Magnetization steps of spins 1 on a triangular cupola

All 9 sites have spin s = 1. H = Σ J Sᵢ·Sⱼ over 15 bonds:
J = 1 on 1–2, 1–6, 1–7, 2–3, 2–7, 3–4, 3–8, 4–5, 4–8, 5–6, 5–9, 6–9, 7–8, 7–9, 8–9
Bound the lowest energy E(S) of each total spin. With M the total Sᶻ, which M are provably the ground state's in H − hM?

Bounds on E(S) are rounded outwards (lower ones down, upper ones up), and the largest ε is rounded up. Gaps, steps and percentages come from the printed numbers.

The polarized state has E(9) = 15×1 = 15. A magnon Σ uᵢS⁻ᵢ lowers this by ε if εuᵢ = Σⱼ J sⱼ(uᵢ − uⱼ). Here Σⱼ J sⱼ is 3 on {1…6} and 4 on {7,8,9}, which leads to ε(ε − 3)(ε − 5)(ε³ − 11ε² + 36ε − 33)² = 0. The largest ε is the top root of ε³ − 11ε² + 36ε − 33, just under 5.6997 (2-fold). With each spin split into 2s spins 1/2, magnons are bosons whose hard cores and SᶻSᶻ repulsion (J > 0) only raise the energy, so E(9 − k) ≥ 15 − 5.6997k, and ε is the saturation field.

For S = 6, split H − 4M into solvable pieces, whose minima add up to a lower bound. S(A) sums the spins on the sites A, and a ⊗ b → c gives the sizes of two spins and of their sum. M′ is a piece's own M:
  S₁·S₆ − 2M′ is least at 1 ⊗ 1 → 1: −1 − 2×1 = −3; likewise S₂·S₃ and S₄·S₅
  0.5 S(1,2,7)² − 2M′ is least at spin 1: 0.5×2 − 2×1 = −1; likewise S(3,4,8)² and S(5,6,9)²
  0.5 S(7,8,9)² − 2M′ is least at spin 1: 0.5×2 − 2×1 = −1
The pieces' fields total 2×2 = 4 on every site. Subtract the squares' s(s+1) terms, 12. The sum is −3×3 − 3×1 − 1 − 12 = −25, so at M = S, E(S) ≥ −25 + 4S.

A moment bound minimizes ⟨H⟩ requiring only ⟨O†O⟩ ≥ 0 for spin polynomials O of a given degree (at degree 3, scalars and vectors on connected sites), and that S² acts as S(S+1) in the moments used. From degree 2 it also uses two facts about a sector's lowest state: ⟨[H, Sᵢ·Sⱼ×Sₖ]⟩ = 0, and ⟨[O, [H, O]]⟩ ≥ 0 for O = Σ c Sᵢ·Sⱼ. At S = 6 the sizes are 8 (<0.1 s), 132 (0.1 s) and 735 (0.8 s) moments. Certified bounds on E(S), with the pieces retuned for each S:
S | multiplets | magnons ≥ | pieces ≥ | degree 1 ≥ | degree 2 ≥ | degree 3 ≥ | trial ≤
8 | 8 | 9.300 | 9.000 | 2.999 | 9.097 | 9.295 | 9.301
7 | 36 | 3.600 | 4.000 | −1.667 | 3.987 | 4.217 | 4.378
6 | 111 | −2.100 | −1.000 | −5.751 | −0.454 | −0.210 | −0.025
5 | 258 | −7.799 | −5.000 | −9.251 | −4.263 | −4.009 | −3.566
4 | 468 | −13.499 | −9.000 | −12.167 | −7.440 | −7.199 | −6.773
3 | 672 | −19.199 | −12.000 | −14.501 | −9.981 | −9.758 | −9.315
2 | 750 | −24.898 | −14.000 | −16.251 | −11.878 | −11.638 | −11.233
1 | 603 | −30.598 | −16.000 | −17.417 | −13.111 | −12.829 | −12.486
0 | 232 | −36.298 | −18.000 | −18.001 | −13.686 | −13.327 | −13.182

Relative to the spectrum's width, about 15 + 13.182 = 28.182, the worst gaps to the trial energies are 82% for magnons (at S = 0), 17% for pieces (at S = 0), 22% for degree 1 (at S = 8), 2.5% for degree 2 (at S = 5) and 1.6% for degree 3 (at S = 3).

M = S is lowest wherever its trial energy − hS is below the lower bound − hS′ of every other spin S′. That proves these steps below saturation:
  M = 0 between h = 0 and −12.829 + 13.182 = 0.353
  M = 1 between h = −12.486 + 13.327 = 0.841 and −11.638 + 12.486 = 0.848
  M = 6 between h = −0.025 + 4.009 = 3.984 and 4.217 + 0.025 = 4.242
  M = 7 between h = 4.378 + 0.21 = 4.588 and 9.3 − 4.378 = 4.922
  M = 8 between h = 9.301 − 4.217 = 5.084 and 15 − 9.301 = 5.699
The widest of these, at 8/9 of the full M, spans 11% of the saturation field. The table leaves M = 2, 3, 4 and 5 undecided.